Is there a gap in a qubit chain with the moves 0110 ↔ 1100, 0111 ↔ 1101 and 1011 ↔ 1110?

Each site of an infinite chain has the states |0⟩, |1⟩, and H = Σhᵢ, where hᵢ acts on 4 consecutive sites as P₁ + P₂ + P₃ + P₄, with orthogonal projectors on
P₁: 2|0110⟩ − |1100⟩
P₂: 3|0111⟩ − |1101⟩
P₃: |1011⟩ − 2|1110⟩
P₄: the span of |0001⟩, |0101⟩, |1001⟩
Bound Δ, the infimum of the positive spectrum over all finite defects and domain walls between zero-energy states.

All bounds are rounded outwards (lower ones down, upper ones up). The percentage width comes from the printed bounds, as does the percentage after “at least”, which is rounded down.

The moves conserve the count N(1). Up to period 3, the repeating patterns on which no term acts are 0 and 1.

Upper bounds. H maps a finite defect in such patterns only to other shapes and positions of it, and any positive level among these is at least Δ (z is the Bloch phase per step, tried at ±1). A search of hundreds of defects for low levels gave these examples:
- …000 11 000… only hops, in steps of 1. On it 5H = 10 − 2z − 2z⁻¹. At z = 1 this is 6/5.
- …000 1 000… cannot move. On it H = 1.
- …111 0 111… only hops, in steps of 2. On it 10H = 20 − 7z − 7z⁻¹. At z = 1 this is 3/5.
- …111 000… reaches more than 1000 shapes. Keeping 3, 10, 40, 200, 1000 of them, always adding the narrowest neighbour (widths up to 4, 7, 10, 13, 17), and minimizing ⟨H²⟩/⟨H⟩, which ignores zero modes, gives Δ ≤ 0.752, 0.514, 0.4878, 0.4862, 0.4861.

On 5 sites, h₁+h₂ splits the strings on which it acts into connected classes. Those with the lowest nonzero levels are:
00110 01100 11000: [[4,−2,0], [−2,5,−2], [0,−2,1]]/5, eigenvalues 0, 3/5, 7/5
00111 01101 11001: [[9,−3,0], [−3,9,−4], [0,−4,12]]/10, characteristic polynomial (x − 1)(25x² − 50x + 18), eigenvalues (5 − √7)/5, 1, (5 + √7)/5
01011 01110 11010: [[12,−4,0], [−4,17,−3], [0,−3,1]]/10, characteristic polynomial (x − 1)(25x² − 50x + 2), eigenvalues (5 − √23)/5, 1, (5 + √23)/5
01111 11011 11110: [[9,−3,0], [−3,3,−4], [0,−4,8]]/10, characteristic polynomial x(50x² − 100x + 49), eigenvalues 0, (10 − √2)/10, (10 + √2)/10
10110 11100: [[5,−4], [−4,5]]/5, eigenvalues 1/5, 9/5
10111 11101: [[11,−7], [−7,9]]/10, characteristic polynomial 2x² − 4x + 1, eigenvalues (2 − √2)/2, (2 + √2)/2

On 7 sites, h₁+h₂+h₃+h₄ has these lowest classes:
0000110 0001100 0011000 0110000 1100000: [[9,−2,0,0,0], [−2,10,−2,0,0], [0,−2,5,−2,0], [0,0,−2,5,−2], [0,0,0,−2,1]]/5, characteristic polynomial 625x⁵ − 3750x⁴ + 7950x³ − 7000x² + 2121x − 10, eigenvalues 0.00479, 0.645, 1.33, 1.62, …
the 10 strings connected to 0001111: eigenvalues 0.250, 0.684, 0.974, 1.09, …
0100110 0101100 0111000 1101000: [[18,−4,0,0], [−4,22,−8,0], [0,−8,19,−3], [0,0,−3,1]]/10, characteristic polynomial 1250x⁴ − 7500x³ + 14075x² − 8480x + 331, eigenvalues 0.0419, 1.17, 1.83, 2.96
0111111 1101111 1111011 1111110: [[9,−3,0,0], [−3,12,−7,0], [0,−7,11,−4], [0,0,−4,8]]/10, characteristic polynomial 100x⁴ − 400x³ + 521x² − 256x + 36, eigenvalues 0.231, 0.752, 1.05, 1.96
1000110 1001100 1011000 1110000: [[9,−2,0,0], [−2,10,−2,0], [0,−2,6,−4], [0,0,−4,5]]/5, characteristic polynomial 625x⁴ − 3750x³ + 7625x² − 5780x + 1024, eigenvalues 0.250, 1.43, 1.87, 2.45
1011111 1110111 1111101: [[11,−7,0], [−7,20,−7], [0,−7,9]]/10, characteristic polynomial 100x³ − 400x² + 401x − 100, eigenvalues 0.379, 1.01, 2.61

A short certificate, checked exactly, is M = 0.05{h₁,h₂} + 0.28{h₂,h₃} + 0.65{h₃,h₄} + 0.02{h₄,h₅} + 0.54{h₁,h₃} + 0.32{h₂,h₄} + 0.14{h₃,h₅} + 0.9{h₁,h₄} + 0.1{h₂,h₅} + {h₁,h₅} + ΣᵢΣ_P aᵢ(P) Pᵢ ≥ 0, where h = ΣP:
projector | a₁, a₂, a₃, a₄, a₅ | 1 − Σa
P₁ | 0.02, 0.11, 0.7, −0.2, 0.12 | 0.25
P₂ | 0.2, 0.15, 0.3, 0.1, 0 | 0.25
P₃ | 0.15, 0.13, 0.3, 0.13, 0.04 | 0.25
P₄ | 0.4, 0.05, 0.2, 0.01, 0.09 | 0.25
The anticommutators have total weight 1 at each distance up to 4, as in H², and farther terms commute and have products ≥ 0. So the translates of M add up to at most H² − 0.25H, and Δ ≥ 0.25.

Lower bounds. Let εₘ be the least nonzero level of m consecutive terms with open ends. Terms more than 3 apart commute, so their products are ≥ 0, and ‖h‖ ≤ 1. Squaring the block and adding its translates, as Knabe did, then gives Δ ≥ (mεₘ − 3²)/(m − 3), which no length below makes positive. More flexibly, a semidefinite program makes Σᵢⱼhᵢhⱼ/(m − |i − j|) − γΣhᵢ/m + Y⊗1 − 1⊗Y ≥ 0 on the block, where Y acts on the excited states of m − 1 terms, within each class of strings that they connect. Over all translates Y cancels and only distant products are missing, so H² ≥ γH and Δ ≥ γ.
m | largest matrix | εₘ ≥ | in the class of | unknowns in Y | γ | seconds
4 | 10 | 0.00479 | 0000110 | 112 | 0.343 | 0.2
5 | 15 | 0.00479 | 00000110 | 305 | 0.422 | 0.4
6 | 21 | 0.00479 | 000000110 | 834 | 0.471 | 0.7
7 | 35 | 0.00479 | 0000000110 | 2302 | 0.472 | 3
8 | 56 | 0.00479 | 00000000110 | 6422 | 0.4831 | 43
9 | 84 | 0.00479 | 000000000110 | – | not run | 0.5

What mattered at m = 6. Each version of that inequality is limited by a worst block state (uncertified), whose products at distance 0, 1, … add up to about the best γ, in units of its energy. With Y = 0 it has 36, 11, 52, 1, <1, ≈0% of its energy on successive terms, whereas Y forces equal shares.
version | % of its energy in the leading parts of h | products by distance | γ
Y = 0 | P₁: 63, P₄: 37 | 1.000, −0.313, −1.191, 0.135, ≈0, ≈0 | none
no products beyond distance 3 | P₃: 87, P₁: 10, P₄: 2, P₂: 1 | 1.000, −0.265, −0.531, 0.151 | 0.354
full | P₃: 88, P₁: 7, P₄: 4, P₂: 1 | 1.000, −0.242, −0.511, 0.124, 0.059, 0.040 | 0.471

So 0.4831 ≤ Δ ≤ 0.4861, a width of 0.62% of the upper bound. The level ε₉ ≤ 0.00480, with 35, 13, 50, 2, <1, ≈0, ≈0, ≈0, ≈0% of its energy on successive terms, lies at least 99% below Δ: the ends put it inside the bulk gap.